Bounding an observable with 2-RDM conditions: 6 electrons in 5 orbitals of the anion C[CH-]C#N with its C2–C3 bond stretched to 3.30 Å

The anion C₃H₄N⁻ (SMILES C[CH-]C#N, with its heavy atoms numbered from the left), with its C2–C3 bond stretched from 1.35 to 3.30 Å. Bond lengths in Å: C1–C2 1.50. We keep 6 electrons in 5 atom-centred combinations of RHF/6-31G orbitals, and freeze the other 24. They are 1 = sp(C3), 2 = sp(C1→C2), 3 = sp(C2→C1), 4 = sp(C2), 5 = p(C2).

H = Σ h_pq E_pq + ½ Σ (pq|rs)(E_pq E_rs − δ_qr E_ps), where E_pq = a_p†a_q + b_p†b_q, and a and b annihilate up and down electrons. Our bounds are for this finite model, defined by these rounded integrals, with h_pq = h_qp, (pq|rs) = (qp|rs) = (rs|pq) and all others zero. Repulsion integrals under 2 were replaced by their mean field. All energies are in millihartree.
h11 = −1550, h22 = −1811, h33 = −2234, h44 = −2165, h55 = −2030, h12 = −6, h13 = 1, h14 = −12, h15 = 1, h23 = −474, h24 = −75, h25 = −9, h34 = −136, h35 = 11, h45 = 28
(11|11) = 625, (11|22) = 144, (11|33) = 175, (11|44) = 210, (11|55) = 183, (22|22) = 784, (22|33) = 491, (22|44) = 331, (22|55) = 374, (33|33) = 802, (33|44) = 549, (33|55) = 606, (44|44) = 656, (44|55) = 543, (55|55) = 608
(23|23) = 14, (24|24) = 8, (25|25) = 2, (34|34) = 46, (35|35) = 61, (45|45) = 70
(11|24) = 7, (11|25) = −2, (11|34) = −2, (11|35) = −4, (11|45) = −15, (22|12) = −2, (22|13) = 2, (22|14) = −2, (22|15) = 3, (22|23) = 18, (22|24) = −41, (22|25) = 4, (22|34) = 28, (22|35) = 2, (22|45) = 3, (33|13) = 4, (33|14) = −6, (33|15) = 8, (33|23) = 21, (33|34) = 36, (44|13) = 2, (44|14) = −5, (44|15) = 4, (44|23) = −8, (44|24) = 25, (44|34) = 9, (44|35) = 5, (55|13) = 3, (55|14) = −5, (55|15) = 7, (55|24) = 11, (55|34) = 16, (55|35) = −2, (55|45) = −6
(13|35) = 2, (23|24) = −3, (23|34) = 6, (24|34) = −6, (25|35) = 2, (25|45) = 4, (34|45) = 2, (35|45) = 33

We want two-sided bounds on A = S1·S5, the spin correlation of sp(C3) and p(C2), in the lowest singlet. Which conditions matter for it? The variational 2-RDM (two-electron reduced density matrix) lower bound, or bootstrap, is a semidefinite program. Its unknowns are the one- and two-body moments (expectation values), and it minimizes ⟨H⟩ under conditions that the true state meets. The moments that it finds, the minimizer, need not be those of any state. They can be taken real, and averaged over spin rotations. We start with the sum rules ⟨N⟩ = 6, ⟨E_pq N⟩ = 6⟨E_pq⟩ and ⟨S²⟩ = 0, and with ⟨O†O⟩ ≥ 0 for every O that removes two electrons (the P condition), adds two (Q) or moves one (G). To bound A, we minimize ⟨A⟩ or ⟨−A⟩ instead, with the ceiling ⟨H⟩ ≤ −7315.10, which is just above the energy of the trial state. At each step we try further conditions, going on to larger ones, up to a limit, if none gains much. We shortlist them by their results, and from that list keep the cheapest that narrows the range at least half as much as the best. Tables also give the gain in the energy bound.

For orbital 1, say, α1 = a1†a1, β1 = b1†b1, α1′ = 1 − α1, n1 = E11, m1 = 2 − n1, q1 = n1 − 1, S1 is its spin, and z1 and s1 project on zero and single occupation. A configuration lists the number of electrons in each orbital. We compare with a trial state, here the lowest singlet eigenvector, at −7315.110. Its main configurations, with their weights rounded down, are 21120 55.0%, 22020 21.7%, 20220 18.0%, 21102 2.4%, 22002 0.94%, 20202 0.77%. Numbers are computed in floating point unless they are called proved. Proved bounds are rounded outwards. Unproved energies and gains can be off by 1 in their last digit, as we round them so that they add up. Working uses the printed numbers, an expectation value given without working uses the unrounded moments, and a 0 may be a small number rounded.

The trial state has ⟨A⟩ = −0.00532. Adding λA to H, made Hermitian, would change its energy by λ⟨A⟩ − ½χλ² to second order, with χ = 0.0271 per hartree. So actual states with a small extra energy g can shift ⟨A⟩ by about √(2χg). P, Q and G bound the energy by −7316.458, which is g = 1.358 below the ceiling, and that suggests a range of ±0.00858. Diagonalizing H + λA for all λ shows that actual singlet states within that g shift it by −0.01198 and +0.00512 at most.

Step 1. The range is −0.01843 to −0.00021, a width of 0.01822. We always look at the end that is further from the trial state's value. Here that is the lower end, the minimizer of ⟨A⟩. We show a few of the moments, rounded, in units of 10⁻⁴. We mostly pick ones that differ a lot from the trial state's, or that A or a test below depends on.
moment | meaning | trial state | minimizer
m1 | holes in sp(C3) | 80 | 256
s2 | sp(C1→C2) singly occupied | 5798 | 5859
s3 | sp(C2→C1) singly occupied | 5794 | 5853
S1·S5 | spin correlation of sp(C3) and p(C2) | −53 | −184
E51 | an electron from sp(C3) to p(C2) | −1163 | −2104
E51q2 | an electron from sp(C3) to p(C2), times excess electrons in sp(C1→C2) | −84 | −256
E53E54 | electrons from sp(C2→C1) to p(C2) and from sp(C2) to p(C2) | −15 | −127
Against the trial state, the minimizer changes the terms of H that move no electrons by +2.50. Among the others, it saves most on moving an electron from sp(C3) to p(C2) (−3.44).

In the first two steps we search separately for broken equations ⟨[H, E_pq]⟩ = 0, and may reserve a numbered test for one of them, even if other kinds of test promise more. To find the other numbered tests, we scan thousands of simple inequalities at the minimizer, and pick a few that it breaks, favouring short ones with a large estimated gain.

(1) An eigenstate's energy doesn't change to first order when sp(C3) is rotated into p(C2), so ⟨[H, E51]⟩ = 0. We write out the commutator's largest terms, with the moments as plain numbers, and add the others last.
⟨[H, E51]⟩ = ⟨335 E51 + 38 + 431 E51q3 + 230 E51q2 + 61 E31E53 + 70 E14E54 − 12 n5 + …⟩ = 335(−0.2104) + 38 + 431(0.0258) + 230(−0.0256) + 61(0.0944) + 70(−0.042) − 12(0.1094) + (−0.92) ≈ −26.67, which is impossible.

Erdahl's T2 condition is ⟨O†O + OO†⟩ ≥ 0 for any sum O of products of a creator followed by two annihilators. The three-body terms cancel. T2′ extends T2 by letting each of its two squares add its own single annihilators, on any of the same orbitals, to O.
(2) This tests the amplitude for moving two electrons from sp(C2) to sp(C1→C2) and sp(C2→C1) with the T2′ operators u = q2a4, v = q3a4 and w = E42a3, writing (u,v) for ⟨u†v + vu†⟩.
(u,u) = ⟨1 − s2⟩ = 10000 − 5859 = 4141
(v,v) = ⟨1 − s3⟩ = 10000 − 5853 = 4147
(w,w) = ⟨½ − ½ q2 − ½ q3 + ½ q2q3 + ½ q2m4 + ½ q3m4 − 2 S2·S4⟩ = 5000 − ½(404) − ½(−400) + ½(−4137) + ½(13) + ½(−11) − 2(8) = 2914.5
(u,v) = ⟨q2q3⟩ = −4137
(u,w) = ⟨−½ E24E34⟩ = −½(331) = −165.5
(v,w) = ⟨−½ E24E34⟩ = −½(331) = −165.5
For O = 10u + 10v + w, (O,O) = 100(4141) + 100(4147) + 2914.5 + 200(−4137) + 20(−165.5) + 20(−165.5) = −2305.5, which is impossible. The trial state gives 2027.

T1 is like T2, but for products of three annihilators. Braces limit O to some orbitals. Three sets in braces give the orbitals for each of O's three factors. Doublet or quartet limits O to that spin. We can ask that a few orbitals have a positive reduced density matrix, with only the electron numbers and spins that the other orbitals can complete. Its higher moments are new unknowns, shared with any other condition on those orbitals. A triangle inequality says that the probabilities of an occupation pattern on three spin orbitals and of its opposite have a nonnegative sum. The Brillouin conditions are ⟨[H, E_pq]⟩ = 0, which holds in any eigenstate.
A condition's cost is its number of Lagrange multipliers: one for an equation or inequality, and r(r + 1)/2 for each spin block with r rows, which makes 1000 for P, Q and G.
To search for good orbitals for a type of condition, we estimate the gains of many choices for the end that we look at, solve with up to three of the most promising, and list the best for that end. Other candidates may just take the orbitals of a numbered test. In all we solve with 12 conditions, and list 8.
condition | cost | energy gain | least ⟨A⟩ | greatest ⟨A⟩ | width
(2) alone | 1 | 0.071 | −0.01770 | −0.00026 | 0.01744
(1) alone | 1 | 0.000 | −0.01120 | −0.00302 | 0.00818
(2) with any coefficients | 6 | 0.073 | −0.01770 | −0.00026 | 0.01744
Brillouin conditions | 10 | 0.000 | −0.01100 | −0.00327 | 0.00773
density matrix of {2,3,4} | 91 | 1.199 | −0.00890 | −0.00288 | 0.00602
quartet T2 on {2,4}†{3,4,5}{1,2,4,5} | 171 | 0.626 | −0.01366 | −0.00090 | 0.01276
T1 on {2,3,4,5} | 220 | 1.128 | −0.00973 | −0.00249 | 0.00724
all triangle inequalities | 240 | 0.002 | −0.01843 | −0.00021 | 0.01822
The Brillouin conditions close 0% of the energy gap, but 58% of the range. We keep (1) alone.

Step 2. We look at the lower end, the minimizer of ⟨A⟩.
moment | meaning | trial state | minimizer
m1 | holes in sp(C3) | 80 | 160
s2 | sp(C1→C2) singly occupied | 5798 | 5857
s3 | sp(C2→C1) singly occupied | 5794 | 5850
S1·S5 | spin correlation of sp(C3) and p(C2) | −53 | −112
E24E34 | electrons from sp(C2) to sp(C1→C2) and from sp(C2) to sp(C2→C1) | 244 | 385

(3) This tests the amplitude for moving an electron from sp(C1→C2) to sp(C2→C1) with the T1 operators u = a2b2a3, v = a2a4b4 and w = a3a4b4.
(u,u) = ⟨α2β2α3 + α2′β2′α3′⟩ = ⟨½ − ½ s2 + ½ q2q3⟩ = 2
(v,v) = ⟨α2α4β4 + α2′α4′β4′⟩ = ⟨½ + ½ q2 − ½ m4 + z4 − ½ q2m4⟩ = 5170
(w,w) = ⟨α3α4β4 + α3′α4′β4′⟩ = ⟨½ + ½ q3 − ½ m4 + z4 − ½ q3m4⟩ = 4781
(u,v) = ⟨−a3†b2†b4a4⟩ = ⟨−½ E24E34⟩ = −193
(u,w) = ⟨a2†b2†b4a4⟩ = ⟨½ E24²⟩ = −102
(v,w) = ⟨a3†a2 − a3†a2α4′ − a3†a2β4′⟩ = ⟨½ E32 − ½ E32m4⟩ = 4577
For O = 10u + v − w, (O,O) = 100(2) + 5170 + 4781 + 20(−193) − 20(−102) − 2(4577) = −823, which is impossible. The trial state gives 645.

(4) This tests the amplitude for moving two electrons from sp(C1→C2) and sp(C2→C1) to p(C2) with the T2′ operators u = q2a5, v = q3a5 and w = E53a2.
(u,u) = ⟨1 − s2⟩ = 10000 − 5857 = 4143
(v,v) = ⟨1 − s3⟩ = 10000 − 5850 = 4150
(w,w) = ⟨½ + ½ q2 + ½ q3 + ½ q2q3 − ½ q2n5 − ½ q3n5 − 2 S3·S5⟩ = 5000 + ½(405) + ½(−401) + ½(−4139) − ½(64) − ½(−69) − 2(25) = 2885
(u,v) = ⟨q2q3⟩ = −4139
(u,w) = ⟨−½ E52E53⟩ = −½(−388) = 194
(v,w) = ⟨−½ E52E53⟩ = −½(−388) = 194
For O = 9u + 9v − w, (O,O) = 81(4143) + 81(4150) + 2885 + 162(−4139) − 18(194) − 18(194) = −2884, which is impossible. The trial state gives 1689.

We solve with 10 conditions, and list 9.
condition | cost | energy gain | least ⟨A⟩ | greatest ⟨A⟩ | width
(3) alone | 1 | 0.073 | −0.01045 | −0.00306 | 0.00739
(4) with any coefficients | 6 | 0.088 | −0.01044 | −0.00307 | 0.00737
(3) with any coefficients | 6 | 0.145 | −0.00996 | −0.00313 | 0.00683
Brillouin conditions | 10 | 0.000 | −0.01100 | −0.00327 | 0.00773
quartet T1 | 55 | 0.000 | −0.01120 | −0.00302 | 0.00818
doublet T2 on {4}†{2,3}{1,2,3,4} | 78 | 0.144 | −0.01081 | −0.00311 | 0.00770
density matrix of {2,3,5} | 91 | 0.902 | −0.00760 | −0.00395 | 0.00365
T1 on {2,3,4,5} | 220 | 1.129 | −0.00676 | −0.00433 | 0.00243
density matrices of {1,2,3}, {2,3,4} and {2,3,5} | 273 | 1.232 | −0.00628 | −0.00463 | 0.00165
The Brillouin conditions close 0% of the energy gap, and 6% of the range. We keep the density matrix of {2,3,5}.

Step 3. We look at the lower end, the minimizer of ⟨A⟩.
moment | meaning | trial state | minimizer
S1·S5 | spin correlation of sp(C3) and p(C2) | −53 | −76
S4·S5 | spin correlation of sp(C2) and p(C2) | 0 | −18
E24 | an electron from sp(C2) to sp(C1→C2) | −74 | −54
E24E32 | electrons from sp(C2) to sp(C1→C2) and from sp(C1→C2) to sp(C2→C1) | −283 | −237
E54E35 | electrons from sp(C2) to p(C2) and from p(C2) to sp(C2→C1) | −4 | −43

(5) This tests the amplitude for moving an electron from sp(C2) to sp(C2→C1) with the T1 operators u = a2a3b5, v = a2b4a5 and w = a3b4a5.
(u,u) = ⟨α2α3β5 + α2′α3′β5′⟩ = ⟨¼ − ¼ q2 − ¼ q3 + ¼ q2q3 + ¼ q2n5 + ¼ q3n5 + ⅓ S2·S3 − ⅓ S2·S5 − ⅓ S3·S5⟩ = 2
(v,v) = ⟨α2β4α5 + α2′β4′α5′⟩ = ⟨¼ m4 + ¼ n5 − ¼ q2m4 + ¼ q2n5 − ¼ m4n5 − ⅓ S2·S4 + ⅓ S2·S5 − ⅓ S4·S5⟩ = 43
(w,w) = ⟨α3β4α5 + α3′β4′α5′⟩ = ⟨¼ m4 + ¼ n5 − ¼ q3m4 + ¼ q3n5 − ¼ m4n5 − ⅓ S3·S4 + ⅓ S3·S5 − ⅓ S4·S5⟩ = 35
(u,v) = ⟨−a3†b5†b4a5⟩ = ⟨−⅙ E34n5 − ⅓ E54E35⟩ = 15
(u,w) = ⟨a2†b5†b4a5⟩ = ⟨⅙ E24n5 + ⅓ E54E25⟩ = 1
(v,w) = ⟨−a3†a2β4′ + a3†a2α5⟩ = ⟨−⅓ E32m4 + ⅙ E32n5 + ⅙ E34E42 − ⅙ E52E35⟩ = 25
For O = 6u − 3v + 2w, (O,O) = 36(2) + 9(43) + 4(35) − 36(15) + 24(1) − 12(25) = −217, which is impossible. The trial state gives 52.

(6) This tests the amplitude for moving an electron from sp(C2) to sp(C2→C1) with the T2 operators u = b4†a2a3, v = b4†a2a4 and w = b2†a2a4.
(u,u) = ⟨α2α3β4′ + α2′α3′β4⟩ = ⟨¼ − ¼ q2 − ¼ q3 + ¼ q2q3 + ¼ q2m4 + ¼ q3m4 + ⅓ S2·S3 + ⅓ S2·S4 + ⅓ S3·S4⟩ = 9
(v,v) = ⟨α2α4β4′ + α2′α4′β4⟩ = ⟨½ m4 − z4 + ⅔ S2·S4⟩ = 18
(w,w) = ⟨α2β2′α4 + α2′β2α4′⟩ = ⟨½ s2 + ⅔ S2·S4⟩ = 2907
(u,v) = ⟨−a3†a4 + a3†a4α2 + a3†a4β4′⟩ = ⟨−⅓ E34 + ½ E34m4 + ⅙ E34q2 − ⅙ E24E32⟩ = −13
(u,w) = ⟨−a3†b2†b4a4⟩ = ⟨−½ E24E34⟩ = −143
(v,w) = ⟨−b2†b4α2 + b2†b4α4′⟩ = ⟨−½ E24n2 + ½ E24m4⟩ = −34
For O = 17u + 11v + w, (O,O) = 289(9) + 121(18) + 2907 + 374(−13) + 34(−143) + 22(−34) = −2786, which is impossible. The trial state gives 899.

The stability condition is ⟨[O†, [H, O]]⟩ ≥ 0 for every combination O of the E_pq, which keeps N and S and so can't lower the energy.
We solve with 10 conditions, and list 9.
condition | cost | energy gain | least ⟨A⟩ | greatest ⟨A⟩ | width
(5) alone | 1 | 0.057 | −0.00747 | −0.00400 | 0.00347
Brillouin conditions | 10 | 0.018 | −0.00744 | −0.00419 | 0.00325
T2 on {2,4}†{2}{3,4} | 46 | 0.107 | −0.00718 | −0.00410 | 0.00308
density matrix of {2,3,4} | 91 | 0.322 | −0.00636 | −0.00462 | 0.00174
T1 on {3,5}{2,3,5}{2,4,5} | 146 | 0.159 | −0.00708 | −0.00422 | 0.00286
T2 on {2,3,4,5}†{2}{3,4} | 172 | 0.255 | −0.00666 | −0.00443 | 0.00223
quartet T2 on {1,2,3,4}†{2,4,5}{3,4,5} | 300 | 0.300 | −0.00642 | −0.00455 | 0.00187
doublet T2 on {2,3,4}†{2,3}{2,3,4} | 300 | 0.222 | −0.00689 | −0.00435 | 0.00254
stability condition | 325 | 0.000 | −0.00760 | −0.00406 | 0.00354
We keep the density matrix of {2,3,4}.

For comparison, we add whole conditions to P, Q and G in place of ours.
condition | cost | energy gap | width | width with the Brillouin conditions too
all of T1 | 875 | 0.030 | 0.00296 | 0.00080
all of T2′ | 10455 | 0.000 | 0.00145 | 0.00036

For the conditions that we kept, the Lagrange multipliers write A and −A as constants plus terms with nonnegative expectation values (sum-of-squares certificates, too long to print). Rounding them and the trial state, checking in exact arithmetic and rounding the result outwards proves −0.00637 ≤ ⟨A⟩ ≤ −0.00462.